Masses 1, 2, 2 and 2 with charges 3, 1, 2 and 2 in a 2D trap, at coupling 0.2

In the 2D continuum (ħ = 1), with no exchange symmetry imposed,
H = p₁²/2 + p₂²/4 + p₃²/4 + p₄²/4 + 3r₁²/2 + r₂²/2 + r₃² + r₄² + 0.6/r₁₂ + 1.2/r₁₃ + 1.2/r₁₄ + 0.4/r₂₃ + 0.4/r₂₄ + 0.8/r₃₄.
Bound the lowest energy E.

Final and intermediate bounds are rounded outwards (lower ones down, upper ones up), with their coefficients rounded in the safe direction. Gaps come from the printed bounds.

1. No repulsion. Dropping the positive repulsion leaves independent oscillators, so E ≥ (√3 + √2/2 + 1 + 1) ≥ 4.439.

2. Tangents. By convexity in r², g/r ≥ 3g/(2d) − gr²/(2d³):
d = 1.4: 0.6/r₁₂ ≥ 0.6428 − 0.219r₁₂²/2
d = 1.3: 1.2/r₁₃ ≥ 1.3846 − 0.547r₁₃²/2
d = 1.3: 1.2/r₁₄ ≥ 1.3846 − 0.547r₁₄²/2
d = 1.4: 0.4/r₂₃ ≥ 0.4285 − 0.146r₂₃²/2
d = 1.4: 0.4/r₂₄ ≥ 0.4285 − 0.146r₂₄²/2
d = 1.3: 0.8/r₃₄ ≥ 0.9230 − 0.365r₃₄²/2
The potential is then at least 5.192 + Σ Kᵢⱼrᵢ·rⱼ/2, with K = [1.687, 0.219, 0.547, 0.547; 0.219, 0.489, 0.146, 0.146; 0.547, 0.146, 0.942, 0.365; 0.547, 0.146, 0.365, 0.942].

3. A sum of squares. For symmetric B and the mass matrix M, Σ ‖(∇ⱼ + (Br)ⱼ)ψ‖²/(2mⱼ) ≥ 0 says that the kinetic energy plus r·BM⁻¹Br/2 is at least Σ Bᵢᵢ/mᵢ. B = [1.26, 0.11, 0.27, 0.27; 0.11, 0.95, 0.09, 0.09; 0.27, 0.09, 1.28, 0.22; 0.27, 0.09, 0.22, 1.28] leaves
K − BM⁻¹B = [0.02045, 0.00385, −0.00065, −0.00065; 0.00385, 0.01755, 0.00605, 0.00605; −0.00065, 0.00605, 0.02165, 0.00645; −0.00065, 0.00605, 0.00645, 0.02165],
which is diagonally dominant, hence nonnegative. Dropping it, E ≥ 5.192 + (1.26 + 0.95/2 + 1.28/2 + 1.28/2) = 8.207.

4. A Gaussian trial state. In exp(−r·Cr/20), ⟨pᵢ²⟩ = Cᵢᵢ/10, and each Cartesian component has the covariance 5C⁻¹. A component of rᵢⱼ has the variance σ² = 5(C⁻¹ᵢᵢ + C⁻¹ⱼⱼ − 2C⁻¹ᵢⱼ), and ⟨1/rᵢⱼ⟩ = √(π/2)/σ. Take C = [12, 1, 3, 3; 1, 8, 1, 1; 3, 1, 11, 3; 3, 1, 3, 11], whose leading minors are 12, 95, 967, 9392, with C⁻¹ = [880, −64, −184, −184; −64, 1200, −72, −72; −184, −72, 967, −207; −184, −72, −207, 967]/9392.
Kinetic energy: 0.05(12 + 8/2 + 11/2 + 11/2) = 1.35
Trap: 5(3·880 + 1200 + 2·967 + 2·967)/9392 ≤ 4.1035
Repulsion: √(939.2π)·(0.6/√2208 + 1.2/√2215 + 1.2/√2215 + 0.4/√2311 + 0.4/√2311 + 0.8/√2348) ≤ 5.2644
So E ≤ 1.35 + 4.1035 + 5.2644 ≤ 10.718.

Result: 8.207 ≤ E ≤ 10.718. The gap is 40.0% of the trial energy's rise above step 1, 6.279.

Second case. With no exchange symmetry imposed,
H = p₁²/2 + p₂²/4 + p₃²/4 + p₄²/4 + 3r₁²/2 + r₂²/2 + r₃² + r₄² + 1.5/r₁₂ + 3/r₁₃ + 3/r₁₄ + 1/r₂₃ + 1/r₂₄ + 2/r₃₄.

1. No repulsion. Dropping the positive repulsion leaves independent oscillators, so E ≥ (√3 + √2/2 + 1 + 1) ≥ 4.43.

2. Tangents. By convexity in r², g/r ≥ 3g/(2d) − gr²/(2d³):
d = 1.7: 1.5/r₁₂ ≥ 1.323 − 0.306r₁₂²/2
d = 1.7: 3/r₁₃ ≥ 2.647 − 0.611r₁₃²/2
d = 1.7: 3/r₁₄ ≥ 2.647 − 0.611r₁₄²/2
d = 1.7: 1/r₂₃ ≥ 0.882 − 0.204r₂₃²/2
d = 2: 1/r₂₄ ≥ 0.75 − 0.125r₂₄²/2
d = 1.7: 2/r₃₄ ≥ 1.764 − 0.408r₃₄²/2
The potential is then at least 10.013 + Σ Kᵢⱼrᵢ·rⱼ/2, with K = [1.472, 0.306, 0.611, 0.611; 0.306, 0.365, 0.204, 0.125; 0.611, 0.204, 0.777, 0.408; 0.611, 0.125, 0.408, 0.856].

3. A sum of squares. B = [1.15, 0.18, 0.33, 0.32; 0.18, 0.78, 0.15, 0.05; 0.33, 0.15, 1.1, 0.26; 0.32, 0.05, 0.26, 1.18] leaves
K − BM⁻¹B = [0.02765, −0.00395, −0.0051, 0.0068; −0.00395, 0.0159, −0.0029, −0.0011; −0.0051, −0.0029, 0.01805, 0.00225; 0.0068, −0.0011, 0.00225, 0.02235],
which is diagonally dominant, hence nonnegative. Dropping it, E ≥ 10.013 + (1.15 + 0.78/2 + 1.1/2 + 1.18/2) ≥ 12.69.

4. A Gaussian trial state. Take C = [10, 2, 4, 4; 2, 5, 2, 2; 4, 2, 9, 3; 4, 2, 3, 9], whose leading minors are 10, 46, 326, 2256, with C⁻¹ = [312, −48, −96, −96; −48, 528, −72, −72; −96, −72, 326, −50; −96, −72, −50, 326]/2256.
Kinetic energy: 0.05(10 + 5/2 + 9/2 + 9/2) = 1.075
Trap: 5(3·312 + 528 + 2·326 + 2·326)/2256 ≤ 6.135
Repulsion: √(225.6π)·(1.5/√936 + 3/√830 + 3/√830 + 1/√998 + 1/√998 + 2/√752) ≤ 10.477
So E ≤ 1.075 + 6.135 + 10.477 ≤ 17.69.

Result: 12.69 ≤ E ≤ 17.69. The gap is 37.7% of the trial energy's rise above step 1, 13.26.